Moment hierarchy for the spin-1/2 anisotropic XY model in a field on the maple-leaf lattice with centred hexagons, J = (1, 1, 0.5, 0.2), η = 0.25, h = 2

Spins 1/2 with Pauli matrices X, Y, Z sit on the infinite maple-leaf lattice with centred hexagons. Its 2D cell has seven sites (A1 to A6, B), and A5(0,−1) is A5 shifted by (0,−1) cells. Each cell's 21 bonds form four symmetry classes:
class 1, J₁ = 1: A1–A3, A1–A4, A2–A5(0,−1), A2–A6(0,−1), A3–A4, A5–A6 (making triangles)
class 2, J₂ = 1: A1–A2, A3–A6, A4–A5(1,0) (making dimers)
class 3, J₃ = 0.5: A1–A5(1,0), A1–A6(0,−1), A2–A3, A2–A4(−1,−1), A3–A5, A4–A6 (making hexagons)
class 4, J₄ = 0.2: A1–B(1,0), A2–B, A3–B, A4–B(1,1), A5–B, A6–B(1,1) (spokes, making six-arm stars)
H = Σ J (XᵢXⱼ + η YᵢYⱼ) − h Σ Zᵢ counts each bond once, with η = 0.25 and h = 2. Bound the ground-state energy per site, e.

Bounds and proved ranges are rounded outwards (lower ends down, upper ends up), and the levels in the term-by-term sum down. Gaps and percentages come from the printed numbers.

Let x₁, x₂, x₃, x₄ be the means of ⟨XX⟩ over each class, y₁, y₂, y₃, y₄ those of ⟨YY⟩ over each class and m(A), m(B) those of ⟨Z⟩ over each letter's sites. Then e = (6/7)x₁ + (3/7)x₂ + (3/7)x₃ + (6/35)x₄ + (3/14)y₁ + (3/28)y₂ + (3/28)y₃ + (3/70)y₄ − (12/7)m(A) − (2/7)m(B). Let each bond take the field (10/21)|J| from an A site and (5/3)|J| from a B site. One bond splits into blocks with ZZ = −1 and 1, with levels −1.25, 1.25, ±√(0.75² + (20/21)²) in classes 1 and 2; −0.625, 0.625, ±√(0.375² + (10/21)²) in class 3; −29/84, 29/84, ±√(0.15² + (3/7)²) in class 4. Term by term, e ≥ −(9/7) × 1.25 − (6/7) × 0.625 − (6/7) × 0.4541 > −2.5321.

Any state bounds e from above. These repeat a unit along the given cell vectors, perhaps with commuting or disjoint gates on top, so that interval arithmetic can evaluate them on the infinite lattice.
optimized unit | repeated by | e ≤
seven unentangled spins | (1,0) (0,1) | −2 + 10⁻⁶
seven spins with 21 commuting gates exp(−iθSᶻSᶻ), one a bond, in local axes | (1,0) (0,1) | −2.0736
one 14-site cluster | (1,2) (1,0) | −2.0641
one 14-site cluster joined by three 4-site gates | (1,2) (1,0) | −2.0776

The matrix ⟨P†Q⟩ over any list of operators is positive semidefinite in every state. A ground state averaged over symmetries keeps its energy, so entries can be equated under translations and 6 point operations, and many vanish or coincide by spin symmetries and time reversal. Optimizing over the remaining entries, or moments, is a semidefinite program, whose dual certificate is verified in interval arithmetic. Lists are centred on A1 and B, with 1 included, and reach is the sum of an operator's sites' distances from the centre, in bonds. For example, with A1, A3, A2, A5(1,0) as sites 0 to 3, the matrix's real part includes
P \ Q | X₀ | X₁ | X₂ | iZ₀Y₂ | iZ₀Y₃
X₀ | 1 | x₁ | x₂ | y₂ | y₃
X₁ | x₁ | 1 | x₃ | 0 | 0
X₂ | x₂ | x₃ | 1 | −⟨Z₀Z₂⟩ | 0
iZ₀Y₂ | y₂ | 0 | −⟨Z₀Z₂⟩ | 1 | ⟨Y₂Y₃⟩
iZ₀Y₃ | y₃ | 0 | 0 | ⟨Y₂Y₃⟩ | 1

rung | operators added (how many at each centre) | moments | e ≥ | relative gap to −2.0776 | seconds
1 | X, Y, Z to reach 1 (21+21); H's own bond strings to reach 1 (12+12) | 94 | −2.1002 | 1.1% | <0.1
2 | X, Y, Z to reach 2 (57+57); H's own bond strings to reach 2 (24+24) | 439 | −2.0859 | 0.40% | 0.2
3 | other Pauli strings on bonds to reach 2 (84+84) | 1301 | −2.0840 | 0.31% | 2
4 | X, Y, Z to reach 5 (273+273) | 3899 | −2.0829 | 0.26% | 27

Starting from rung 3's −2.0840, each group of operators is either dropped or extended by one shell, and the extensions' gains were used to choose rung 4:
operators | e ≥ if dropped | next reach (how many) | moments | e ≥ if extended
X, Y, Z | −2.0978 | 3 (111+111) | 1972 | −2.0830
H's own bond strings | −2.0841 | 3 (60+60) | 2011 | −2.0840
other Pauli strings on bonds | −2.0859 | 3 (210+210) | 3128 | −2.0836
Dropping X, Y, Z costs most, 0.0138 or 216% of that rung's gap. Of the extensions that were run, that of X, Y, Z gains most, 0.001 or 16% of that rung's gap.

Rung 4 raises the −2.5321 found by hand to −2.0829, with a separate certificate that isn't printed. So −2.0829 ≤ e ≤ −2.0776, which is 0.0776 to 0.0829 below the unentangled state's −2. Diagonalizing 14 sites with periods (1,2) (1,0) gives an uncertified −2.0770, which the upper bound rules out for the infinite lattice. Minimizing and maximizing a mean under rung 3 and e ≤ −2.0776 bounds it too.
symmetry-averaged mean | rung 4, uncertified | best trial state | proved range
x₁ | −0.128 | −0.123 | −0.175 to −0.080
x₂ | −0.159 | −0.153 | −0.249 to −0.070
x₃ | −0.060 | −0.042 | not run
x₄ | −0.036 | −0.020 | not run
y₁ | 0.137 | 0.137 | not run
y₂ | 0.156 | 0.155 | not run
y₃ | 0.064 | 0.054 | not run
y₄ | 0.033 | 0.019 | not run
m(A) | 0.958 | 0.964 | not run
m(B) | 0.995 | 0.998 | ≥ 0.959
XX on A1–A6 (2 steps) | 0.080 | not run | 0.009 to 0.176
XX on A1–B (2 steps) | 0.025 | not run | −0.050 to 0.117
XX on A1–A1(1,0) (3 steps) | −0.005 | not run | −0.125 to 0.103
XX on A1–A1(0,1) (3 steps) | −0.008 | not run | not run
XX on A1–A2(−1,0) (4 steps) | 0.005 | not run | not run

At other values of h, rung 3 and a state with commuting gates, its repeating unit and angles chosen afresh for each row, give these bounds, beside some of the rung's uncertified means:
h | e ≥ | e ≤ | relative gap | m(A) | m(B) | XX on A1–A6
0.5 | −0.8911 | −0.8584 | 3.8% | 0.39 | 0.71 | 0.52
1 | −1.1909 | −1.1690 | 1.9% | 0.72 | 0.91 | 0.48
1.5 | −1.6121 | −1.5888 | 1.5% | 0.90 | 0.98 | 0.20
2.5 | −2.5688 | −2.5629 | 0.23% | 0.97 | 1.00 | 0.05
3 | −3.0587 | −3.0549 | 0.12% | 0.98 | 1.00 | 0.04
4 | −4.0456 | −4.0438 | 0.045% | 0.99 | 1.00 | 0.02